An SU(N) antiferromagnet on a graph of six sites and nine bonds

Each site has one of N colours A, B, …, and Pᵢⱼ swaps two sites. Enclose the lowest eigenvalue E₀ of
  (a) H = 2P₁₂ + 2P₁₃ + 2P₂₄ + P₂₅ + P₂₆ + 2P₃₄ + P₃₅ + P₃₆ + 2P₅₆, with N = 3
  (b) H = 3P₁₂ + 3P₁₃ + 3P₂₄ + P₂₅ + P₂₆ + 3P₃₄ + P₃₅ + P₃₆ + P₅₆, with N = 3
  (c) H = 4P₁₂ + 4P₁₃ + 4P₂₄ + P₂₅ + P₂₆ + 4P₃₄ + P₃₅ + P₃₆ + 4P₅₆, with N = 3
  (d) H = 3P₁₂ + 3P₁₃ + 3P₂₄ + P₂₅ + P₂₆ + 3P₃₄ + P₃₅ + P₃₆ + 3P₅₆, with N = 4

Bounds are rounded outwards (lower ones down, upper ones up). Percentages come from the rounded numbers as printed.

(a) Each swap is ±1, so E₀ ≥ −14. A group of sites is classified by Young diagrams of at most N rows, written by their row lengths. The sum of the swaps of a new site with the group equals the content of the new box, its column minus its row (Jucys and Murphy). Too few colours forbid the lowest contents. The swaps of two new sites with a group add up to their two contents minus their own swap, which must be 1 if their boxes share a row and −1 if they share a column. Split H into the left sides of
  P₁₂ + P₁₃ + P₂₄ + P₃₄ ≥ −2: adding 1 and 4 to {2, 3} gives at least 1 − 2 − 1 from (1, 1), −1 + 0 − 1 from (2)
  P₁₂ + P₂₄ + P₂₅ + P₂₆ + P₁₃ + P₃₄ + P₃₅ + P₃₆ ≥ −4: adding 2 and 3 to {1, 4, 5, 6} gives at least 0 − 1 + 1 from (2, 1, 1), −2 − 1 − 1 from (2, 2), 0 − 2 − 1 from (3, 1), −1 + 0 − 1 from (4)
  2P₅₆ ≥ −2
The shared terms add up: 1 + 1 = 2 for P₁₂, P₁₃, P₂₄, P₃₄. So E₀ ≥ −8.

For an upper bound, take the antisymmetric states of colours ABC on sites 1, 3 and 4; ABC on sites 2, 5 and 6. A swap is −1 within a group, and between groups its mean is the chance that the two colours agree. So ⟨H⟩ = 2·(1/3) + 2·(−1) + 2·(1/3) − 1 − 1 + 2·(−1) + 1/3 + 1/3 + 2·(−1) = −6.

Hence −8 ≤ E₀ ≤ −6, a gap of 19% of the trial energy's depth below the spectrum's mean (at 14/3). Numerically (uncertified) E₀ ≈ −8.0000, so the upper bound has all of the slack.

(b) Each swap is ±1, so E₀ ≥ −17. Split H into the left sides of
  2(P₁₂ + P₁₃ + P₂₄ + P₃₄) ≥ −4: adding 1 and 4 to {2, 3} gives at least 1 − 2 − 1 from (1, 1), −1 + 0 − 1 from (2)
  P₁₂ + P₂₄ + P₂₅ + P₂₆ + P₁₃ + P₃₄ + P₃₅ + P₃₆ ≥ −4: adding 2 and 3 to {1, 4, 5, 6} gives at least 0 − 1 + 1 from (2, 1, 1), −2 − 1 − 1 from (2, 2), 0 − 2 − 1 from (3, 1), −1 + 0 − 1 from (4)
  P₅₆ ≥ −1
Here 2 + 1 = 3 for P₁₂, P₁₃, P₂₄, P₃₄. So E₀ ≥ −9.

For an upper bound, take the antisymmetric states of colours ABC on sites 1, 2 and 4; ABC on sites 3, 5 and 6. So ⟨H⟩ = 3·(−1) + 3·(1/3) + 3·(−1) + 1/3 + 1/3 + 3·(1/3) − 1 − 1 − 1 = −19/3 ≤ −6.3333.

Hence −9 ≤ E₀ ≤ −6.3333, a gap of 22% of the trial energy's depth below the spectrum's mean (at 17/3). Numerically E₀ ≈ −9.0000, so the upper bound has all of the slack.

(c) Each swap is ±1, so E₀ ≥ −24. Split H into the left sides of
  3(P₁₂ + P₁₃ + P₂₄ + P₃₄) ≥ −6: adding 1 and 4 to {2, 3} gives at least 1 − 2 − 1 from (1, 1), −1 + 0 − 1 from (2)
  P₁₂ + P₂₄ + P₂₅ + P₂₆ + P₁₃ + P₃₄ + P₃₅ + P₃₆ ≥ −4: adding 2 and 3 to {1, 4, 5, 6} gives at least 0 − 1 + 1 from (2, 1, 1), −2 − 1 − 1 from (2, 2), 0 − 2 − 1 from (3, 1), −1 + 0 − 1 from (4)
  4P₅₆ ≥ −4
Here 3 + 1 = 4 for P₁₂, P₁₃, P₂₄, P₃₄. So E₀ ≥ −14.

For an upper bound, take the antisymmetric states of colours ABC on sites 1, 2 and 4; ABC on sites 3, 5 and 6. So ⟨H⟩ = 4·(−1) + 4·(1/3) + 4·(−1) + 1/3 + 1/3 + 4·(1/3) − 1 − 1 + 4·(−1) = −32/3 ≤ −10.6666.

Hence −14 ≤ E₀ ≤ −10.6666, a gap of 18% of the trial energy's depth below the spectrum's mean (at 8). Numerically E₀ ≈ −14.0000, so the upper bound has all of the slack.

(d) Each swap is ±1, so E₀ ≥ −19. Split H into the left sides of
  2(P₁₂ + P₁₃ + P₂₄ + P₃₄) ≥ −8: adding 1 and 4 to {2, 3} gives at least −2 − 3 + 1 from (1, 1), −1 + 0 − 1 from (2)
  P₁₂ + P₂₄ + P₂₅ + P₂₆ + P₁₃ + P₃₄ + P₃₅ + P₃₆ ≥ −4: adding 2 and 3 to {1, 4, 5, 6} gives at least 1 + 2 − 1 from (1, 1, 1, 1), 0 − 3 − 1 from (2, 1, 1), −2 − 1 − 1 from (2, 2), −2 − 3 + 1 from (3, 1), −1 + 0 − 1 from (4)
  3P₅₆ ≥ −3
Here 2 + 1 = 3 for P₁₂, P₁₃, P₂₄, P₃₄. So E₀ ≥ −15.

For an upper bound, take the antisymmetric states of colours ABCD on sites 1, 2, 3 and 4; AB on sites 5 and 6. So ⟨H⟩ = 3·(−1) + 3·(−1) + 3·(−1) + 1/4 + 1/4 + 3·(−1) + 1/4 + 1/4 + 3·(−1) = −14.

Hence −15 ≤ E₀ ≤ −14, a gap of 5.3% of the trial energy's depth below the spectrum's mean (at 19/4). Numerically E₀ ≈ −14.1698, so the lower bound has 83% of the slack.